Nucleation of superconductivity at a surface in a stepped magnetic field

The linearized Ginzburg–Landau operator H = −∂²/∂x² + (−i∂/∂y − A(x))² acts in the continuum half-plane, with ∂ψ/∂x = 0 at x = 0. The field B = A′ is 0.5 for 0 < x < 1, 0 for 1 < x < 2.5 and 1 for x > 2.5, and A(0) = 0. Enclose E, the bottom of the spectrum.

Bounds are rounded outwards (lower ones down, upper ones up), and the least values of G and the parabolas' minima are rounded down. Gaps come from the printed numbers.

Here A = ½x, 0.5 and x − 2 in turn. For ψ = e^(iky)f(x), the potential for f is (A − k)², with lowest level E(k).

From above, take f = 16 − x² on 0 < x < 4, and 0 elsewhere.
x | ∫f² | ∫f′² | ∫Af² | ∫A²f²
0 to 1 | 3683/15 | 4/3 | 721/12 | 8303/420
1 to 2.5 | 39573/160 | 39/2 | 39573/320 | 39573/640
2.5 to 4 | 8523/160 | 129/2 | 30681/640 | 214803/4480
The best k is ⟨A⟩ ≈ 0.42423, with energy 0.1563 + 0.2372 − 0.1800, so E ≤ 0.214.

At k = 0.4, for any continuous F, expanding ∫(f′ + Ff)² ≥ 0 bounds E(k) by the least of G = F′ − F² + (A − 0.4)².
x | F | G | least
0 to 0.25 | 0.08x | 0.24 − 0.4x + 0.2436x² | 0.155
0.25 to 0.5 | −0.01 + 0.12x | 0.2799 − 0.3976x + 0.2356x² | 0.140
0.5 to 0.75 | −0.03 + 0.16x | 0.3191 − 0.3904x + 0.2244x² | 0.152
0.75 to 1 | −0.03 + 0.16x | 0.3191 − 0.3904x + 0.2244x² | 0.149
1 to 1.25 | −0.03 + 0.16x | 0.1691 + 0.0096x − 0.0256x² | 0.141
1.25 to 1.5 | −0.08 + 0.2x | 0.2036 + 0.032x − 0.04x² | 0.161
1.5 to 1.75 | −0.14 + 0.24x | 0.2304 + 0.0672x − 0.0576x² | 0.171
1.75 to 2 | −0.21 + 0.28x | 0.2459 + 0.1176x − 0.0784x² | 0.167
2 to 2.25 | −0.29 + 0.32x | 0.2459 + 0.1856x − 0.1024x² | 0.145
2.25 to 2.5 | −0.56 + 0.44x | 0.1364 + 0.4928x − 0.1936x² | 0.158
2.5 to 2.75 | −0.66 + 0.48x | 5.8044 − 4.1664x + 0.7696x² | 0.165
2.75 to 3 | −0.66 + 0.48x | 5.8044 − 4.1664x + 0.7696x² | 0.166
above 3 | −1.92 + 0.9x | 2.9736 − 1.344x + 0.19x² | 0.596
The boundary term has the right sign, as F(0) = 0 ≥ 0, so E(0.4) ≥ 0.140, against an uncertified estimate of 0.189.

Outside −2.5 ≤ k ≤ 3, |A − k| ≥ 2.5 for 0 ≤ x ≤ 2.5. Any zero of A − k then has 2.5 magnetic lengths of uniform field on each side. Cut out with Neumann ends, that oscillator starts above 0.98|B|, and the potential is higher everywhere else, so E(k) ≥ 0.98. In between, E(k) − k² is a minimum of functions linear in k, so it's concave and lies above its chords. Fine step potentials bound E(k) at each node:
k | E(k) ≥ | parabola below E back to the last node (rounded) | its minimum
−2.5 | 8.089 | – | –
0.3 | 0.200 | k² − 0.6175k + 0.2953 | 0.200 at 0.3
0.5 | 0.193 | k² − 0.8350k + 0.3605 | 0.186 at 0.42
1 | 0.447 | k² − 0.9920k + 0.4390 | 0.193 at 0.5
1.9 | 0.961 | k² − 2.3289k + 1.7759 | 0.419 at 1.16
3 | 0.999 | k² − 4.8655k + 6.5954 | 0.677 at 2.43
The weakest stretch, 0.3 to 0.5, gives E ≥ 0.186.

Finite elements at k = 0.418 give E ≤ 0.188308. Adding nodes where the bound is weakest, with each E(k) bounded to five places:
nodes | weakest k | lower | gap/max abs(B) | seconds
2 | 0.89 | −3.5 | 3.7 | 0.5
4 | 0.34 | 0.01 | 0.18 | 0.8
7 | 0.41 | 0.18818 | 1.3e-4 | 1
8 | 0.42 | 0.188268 | 4.0e-5 | 1
With 8 nodes, the parabolas stay above the unrounded upper bound outside [0.4, 0.5], so any minimizing k lies there.

At k = 0.418, ⟨x⟩ ≈ 1.21, ⟨(A − k)²⟩ ≈ 0.0600 and E″ ≈ 1.7, and the regions hold 0.4655, 0.4503 and 0.0842 of the state (uncertified). The band dips at least 0.811 below the bulk Landau level 1.